Classical Heisenberg spins on the two-sublattice bcc lattice, with J₁, J₂, J₂′ and J₃′

The infinite two-sublattice bcc lattice consists of the integer points (x, y, z) with all three coordinates even (type A) or all odd (type B), with metric R² = x² + y² + z². Each site has a classical unit vector S in three dimensions, and H = Σ J Sᵢ·Sⱼ, counting each pair once, with couplings labelled by symmetry class.

class | R² | example | pairs per site
1 | 3 | (0,0,0) to (1,1,1), A–B | 4
2 | 4 | (0,0,0) to (2,0,0), A–A | 3/2
2′ | 4 | (−1,1,1) to (1,1,1), B–B | 3/2
3′ | 8 | (−1,−1,1) to (1,1,1), B–B | 3

Bound the ground-state energy per site, E₀, for (J₁, J₂, J₂′, J₃′) = (2, 1, −1, 2), (4, 1, 3, −2), (5, 4, −5, 3) and (20, 9, 11, 15).

Decimal bounds are rounded outwards (lower ones down, upper ones up). Gaps come from the printed bounds.

The Luttinger–Tisza method relaxes |S| = 1 on every site to ⟨|S|²⟩ = 1 on average. The energy is then a quadratic form in Fourier modes, so E₀ ≥ min λ(k), where λ is the lowest eigenvalue of Λ = ½ Σ J e^(ik·r), summed over the separations r from one sublattice to another. Here k·r = ux + vy + wz, and the sublattices are those of (0,0,0) and (1,1,1). The nonzero upper entries are
Λ₁₁ = J₂(cos 2u + cos 2v + cos 2w)
Λ₁₂ = 4J₁ cos u cos v cos w
Λ₂₂ = J₂′(cos 2u + cos 2v + cos 2w) + 2J₃′(cos 2u cos 2v + cos 2u cos 2w + cos 2v cos 2w)

Symmetric points of the zone, with some exact eigenvalues, are:
k₁ = (0°, 0°, 0°)
k₂ = (90°, 0°, 0°): J₂′ − 2J₃′, J₂
k₃ = (90°, 90°, 0°): −J₂′ − 2J₃′, −J₂
k₄ = (90°, 90°, 90°): −3J₂, 6J₃′ − 3J₂′

For (2, 1, −1, 2), in terms of each class's mean C = ⟨Sᵢ·Sⱼ⟩, the energy per site is E = 8C₁ + (3/2)C₂ − (3/2)C₂′ + 6C₃′ ≥ −17. A squared sum of the spins a, b, c, … of a cluster is never negative, and averaging it over the cluster's symmetry images constrains these means. Brackets give the classes of its pairs. Elaborate squares can do better than simple ones, but are listed only where they match the best bound from λ.
On the rhombus a (1,−1,−1), b (0,0,0), c (2,0,0), d (1,1,1) [ab, ac, bd, cd in class 1; bc in 2; ad in 3′], ⟨|a + b + c + d|²⟩ = 4 + 8C₁ + 2C₂ + 2C₃′, so L₁ = 2 + 4C₁ + C₂ + C₃′ ≥ 0.
On the square a (−1,−1,1), b (1,−1,1), c (−1,1,1), d (1,1,1) [ab, ac, bd, cd in 2′; ad, bc in 3′], ⟨|b + c − a − d|²⟩ = 4 − 8C₂′ + 4C₃′, so L₂ = 1 − 2C₂′ + C₃′ ≥ 0.
On the centred tetrahedron a (−1,−1,−1), b (1,1,−1), c (0,0,0), d (1,−1,1), e (−1,1,1) [ac, bc, cd, ce in 1; ab, ad, ae, bd, be, de in 3′], L₃ = ⟨|a + b + c + d + e|²⟩ = 5 + 8C₁ + 12C₃′ ≥ 0. So E + 209/40 = (27/20)L₁ + (3/4)L₂ + (13/40)L₃ + (3/20)(1 + C₂) ≥ 0.
In floating point, λ = −2.5440, −5, −3, −3 at the symmetric points. The least found is −5, at k₂. A grid of N steps along each reciprocal period misses at most B(2π/N)²/8, where B sums bounds on Λ's second derivatives in those phases. With B = 33, the grids N = 8, 64, 8192 (refined only where needed, in interval arithmetic) each have the least λ = −5, and so prove E₀ ≥ −7.6, −5.040, −5.0001, in 0.6 s. The eigenvector at (90°, 0°, 0°) would need |S|² = (0, 2) on the sublattices.
Lyons and Kaplan fix ⟨|S|²⟩ on each type of site, so a shift of Λ’s diagonal that sums to zero costs unit spins nothing. Adding −107/100 on A and 107/100 on B lifts the least λ to −4.0700, at k₄. With B = 33, the grid N = 8192 has the least λ = −4.0700, and so proves E₀ ≥ −4.0701, in 1 s. The eigenvector at (90°, 90°, 90°) would need |S|² = (2, 0) on the sublattices.
Coplanar spins at azimuth k·r + φ on the site at r (one φ for each sublattice), with k = (0°, 0°, −60°), φ = (0°, 180°), all at polar angle 90° (as whenever none is given), have C = (−1/2, 1/2, 1/2, 0) and E = −4. So −4.0701 ≤ E₀ ≤ −4. Relative to the size of the upper bound, the gaps were 325% (bonds), 31% (squares), 25% (Luttinger–Tisza) and 1.8% (Lyons–Kaplan).

For (4, 1, 3, −2), E = 16C₁ + (3/2)C₂ + (9/2)C₂′ − 6C₃′ ≥ −28.
On the tetrahedron a (0,0,0), b (2,0,0), c (1,−1,1), d (1,1,1) [ac, ad, bc, bd in 1; ab in 2; cd in 2′], ⟨|a + b + c + d|²⟩ = 4 + 8C₁ + 2C₂ + 2C₂′, so L₄ = 2 + 4C₁ + C₂ + C₂′ ≥ 0.
On (0,0,0), (−1,1,1), (1,1,1) [ab, ac in 1; bc in 2′], L₅ = ⟨|a + b + c|²⟩ = 3 + 4C₁ + 2C₂′ ≥ 0. So E + 33/2 = (7/2)L₄ + (1/2)L₅ + 2(1 − C₂) + 6(1 − C₃′) ≥ 0.
Here λ = −16.2788, 1, −1, −21 at the symmetric points. The least found is −21, at k₄. That is weaker than the bound so far. The eigenvector at (90°, 90°, 90°) would need |S|² = (0, 2) on the sublattices.
Adding −44/9 on A and 44/9 on B lifts the least λ to −145/9, at k₁ and k₄. With B = 45, the grid N = 8192 has the least λ = −145/9, and so proves E₀ ≥ −16.1112, in 0.1 s.
Collinear spins with k = (0°, 0°, 0°), φ = (0°, 180°) have C = (−1, 1, 1, 1) and E = −16. Coplanar spins with k = (90°, 90°, 90°), φ = (0°, 0°) and polar angles (180°, 27.3°) have C = (−0.88862, 1, 0.57928, 1) and E ≤ −16.1111. So −16.1112 ≤ E₀ ≤ −16.1111. The gaps were 74% (bonds), 2.4% (squares) and 0.00062% (Lyons–Kaplan, all from the grid and rounding).

For (5, 4, −5, 3), E = 20C₁ + 6C₂ − (15/2)C₂′ + 9C₃′ ≥ −85/2. Better, E + 593/40 = (99/20)L₁ + (15/4)L₂ + (1/40)L₃ + (21/20)(1 + C₂) ≥ 0.
Here λ = −13, −11, −4, −12 at the symmetric points. The least found is −13.4077, at k = (38.5°, 0°, 0°). With B = 66, the grids N = 8, 64, 8192 have the least λ = −13.3623, −13.4071, −13.4077, and so prove E₀ ≥ −18.5, −13.487, −13.4078, in 2 s. The eigenvector there would need |S|² = (0.66, 1.34) on the sublattices.
Adding −13/12 on A and 13/12 on B lifts the least λ to −13.0835, at k = (34.9°, 0°, 0°). With B = 66, the grid N = 8192 has the least λ = −13.08345, and so proves E₀ ≥ −13.0835, in 3 s. The eigenvector there would need |S|² = (0.74, 1.26) on the sublattices.
Coplanar spins with k = (24.6°, 0°, 0°), φ = (0°, 180°) have C = (−0.90924, 0.88447, 0.88447, 0.76895) and E ≤ −12.5909. Coplanar spins with k = (−90°, −90°, −90°), φ = (0°, 180°) and polar angles (33.6°, 180°) have C = (−0.832921, 0.387516, 1, 1) and E ≤ −12.8333. So −13.0835 ≤ E₀ ≤ −12.8333. The gaps were 231% (bonds), 16% (squares), 4.5% (Luttinger–Tisza) and 1.9% (Lyons–Kaplan).

For (20, 9, 11, 15), E = 80C₁ + (27/2)C₂ + (33/2)C₂′ + 45C₃′ ≥ −155.
On the octahedron a (1,−1,−1), b (1,1,−1), c (0,0,0), d (2,0,0), e (1,−1,1), f (1,1,1) [ac, ad, bc, bd, ce, cf, de, df in 1; cd in 2; ab, ae, bf, ef in 2′; af, be in 3′], ⟨|a + b + c + d + e + f|²⟩ = 6 + 16C₁ + 2C₂ + 8C₂′ + 4C₃′, so L₆ = 3 + 8C₁ + C₂ + 4C₂′ + 2C₃′ ≥ 0. So E + 41 = (27/4)L₁ + (5/2)L₃ + (33/8)L₆ + (21/8)(1 + C₂) ≥ 0.
Here λ = −18.2952, −19, −41, −27 at the symmetric points. The least found is −41, at k₃. The eigenvector at (90°, 90°, 0°) would need |S|² = (0, 2) on the sublattices.
Adding −7 on A and 7 on B lifts the least λ to −34, at k₃ and k₄. With B = 273, the grid N = 8192 has the least λ = −34, and so proves E₀ ≥ −34.0001, in 0.6 s.
Coplanar spins with k = (54.7°, 54.7°, 0°), φ = (0°, 180°) have C = (−0.33392, 0.11189, 0.11189, −0.18466) and E ≤ −31.6666. Coplanar spins with periods (2,0,2), (2,0,−2), (0,4,0), pointing along [0,−1,0] at (0,0,0), (2,2,0); [0,1,0] at (2,0,0), (0,2,0); [0,0,1] at (1,1,1), (1,3,1); [0,0,−1] at (3,1,1), (3,3,1), have C = (0, −1, −1/3, −1/3) and E = −34. So −34.0001 ≤ E₀ ≤ −34. The gaps were 356% (bonds), 21% (squares) and 0.00029% (Lyons–Kaplan, all from the grid and rounding).